A donor with three different masses

The masses along x, y and z are 1, 1.25 and 2.5. In effective atomic units H = ½p_x² + 0.4p_y² + 0.2p_z² − 1/r. Enclose E, the second level with even parity under x → −x, even parity under y → −y and even parity under z → −z, in the 3D continuum.

Bounds are rounded outwards (lower ones down, upper ones up). Gaps and percentages come from the printed numbers.

Lowering every inverse mass to 0.4 leaves a Coulomb level with n = 2, so E ≥ −1/(2·0.4·2²) ≥ −0.3125.

To prove E ≥ ε, show that H − ε has at most one negative eigenvalue. For a share t of the kinetic energy, write H − ε = [t(p² + λ²)/2 − 1/r] + W. The bracket is diagonal in the Sturmians, which are Coulomb functions with the common exponent λ and ⟨1/r⟩ = 1. Its entries are tλn − 1, with n = radial nodes + ℓ + 1, so only the first few are negative. W is a sum of squares ‖Xψ‖². Projecting each Xψ on a few Sturmians can only lower it, and leaves a finite matrix (Bazley–Fox).

Take t = 0.4, λ = 1.1 and ε = −0.2421, so that W = 0.3p_x² + 0.2p_y² + 0.0001. Drop the last term, which is positive. Let c₁ to c₈ be ψ's coefficients on (nℓ, abs(m)) = (1s, 0), (2s, 0), (3s, 0), (3d, 2), (3d, 0), (4s, 0), (4d, 2), (4d, 0). The bracket is nonnegative on all others, and on these it gives
  −0.56c₁² − 0.12c₂² + 0.32c₃² + 0.32c₄² + 0.32c₅² + 0.76c₆² + 0.76c₇² + 0.76c₈².
Projected on n ≤ 3, the term in p_x² adds
  0.09900(c₁ + (√2/3)c₂ − (√3/3)c₃ − √2 c₄ + (√6/3)c₅ − (1/3)c₆ − (√3/3)c₇ + (1/3)c₈)²
  + 0.1100(c₂ − (√2/2)c₆ − (√6/2)c₇ + (√2/2)c₈)².
The term in p_y² adds
  0.06600(c₁ + (√2/3)c₂ − (√3/3)c₃ + √2 c₄ + (√6/3)c₅ − (1/3)c₆ + (√3/3)c₇ + (1/3)c₈)²
  + 0.07333(c₂ − (√2/2)c₆ + (√6/2)c₇ + (√2/2)c₈)².
The sum has the diagonal −0.395, 0.100, 0.375, 0.650, 0.430, 0.870, 1.09, 0.870. Eliminating c₈ down to c₁ gives the pivots 0.870, 1.09, 0.855, 0.426, 0.630, 0.359, 0.041, −0.493. With only one negative pivot, E ≥ −0.2421.

Now every square is projected on n ≤ N + 1 and ℓ ≤ max ℓ + 1. The upper bound is Rayleigh–Ritz's on n ≤ N, with its own λ, and both are checked in interval arithmetic.
N | max ℓ | functions | λ | t | lower | upper | gap/binding | seconds, given λ
2 | 1 | 2 | 1.1 | 0.38 | −0.230 | −0.170 | 0.32 | 0.07
3 | 2 | 5 | 1 | 0.39 | −0.215 | −0.174 | 0.22 | 0.04
5 | 4 | 14 | 1 | 0.38 | −0.1930 | −0.1835 | 0.051 | 0.05
7 | 6 | 30 | 1 | 0.37 | −0.1884 | −0.18474 | 0.020 | 0.05
10 | 9 | 70 | 1 | 0.37 | −0.1863 | −0.18498 | 0.0071 | 0.08
14 | 10 | 154 | 1 | 0.37 | −0.18549 | −0.185007 | 0.0026 | 0.2
20 | 12 | 336 | 1 | 0.37 | −0.18519 | −0.185015 | 9.5e-4 | 0.4
28 | 15 | 672 | 1 | 0.37 | −0.185082 | −0.185017 | 3.5e-4 | 2
The binding energy obeys 0.185017 ≤ −E ≤ 0.185082, and relative gaps use its lower end. The earlier lower bounds fall short of the best upper one by 69% (heaviest mass) and 31% (the worked projection).

At N = 14 and ε = −0.18549, W = 0.315p_x² + 0.215p_y² + 0.015p_z² + 0.00049. Without the term in p_x², the bound is −0.257; without p_y², the bound is −0.239; without p_z², the bound is −0.1910.

Keeping only the lowest angular momenta, at N = 14 and the same λ, with t searched afresh:
max ℓ | its weight in ψ at N = 28 (uncertified) | lower | upper
0 | 0.9634 | −0.196 | −0.170
2 | 0.0346 | −0.18600 | −0.1837
4 | 0.0019 | −0.18551 | −0.18493
6 | 8.5e-5 | −0.18549 | −0.185004
8 | 3.5e-6 | −0.18549 | −0.185007

The best Ritz function's moments (uncertified) are ⟨1/r⟩ ≈ 0.370, ⟨x²⟩ ≈ 6.75, ⟨y²⟩ ≈ 6.24, ⟨z²⟩ ≈ 5.98, ⟨p_x²⟩ ≈ 0.118, ⟨p_y²⟩ ≈ 0.146 and ⟨p_z²⟩ ≈ 0.339.

Other levels, bounded the same way:
sector | level | lower | upper | level − E ≥ | ≤
even in x, even in y, odd in z | 1 | −0.22000 | −0.21999 | −0.03499 | −0.03490
even in x, odd in y, even in z | 1 | −0.16880 | −0.16879 | 0.01621 | 0.01630
even in x, odd in y, odd in z | 1 | −0.08806 | −0.08804 | 0.09695 | 0.09705
even in x, even in y, even in z | 1 | −0.71585 | −0.71574 | −0.53084 | −0.53065

Varying the mass along z:
mass along z | binding at least | at most
0.75 | 0.12265 | 0.12269
1.75 | 0.16284 | 0.16291
2.5 | 0.18501 | 0.18509
3.5 | 0.20987 | 0.21003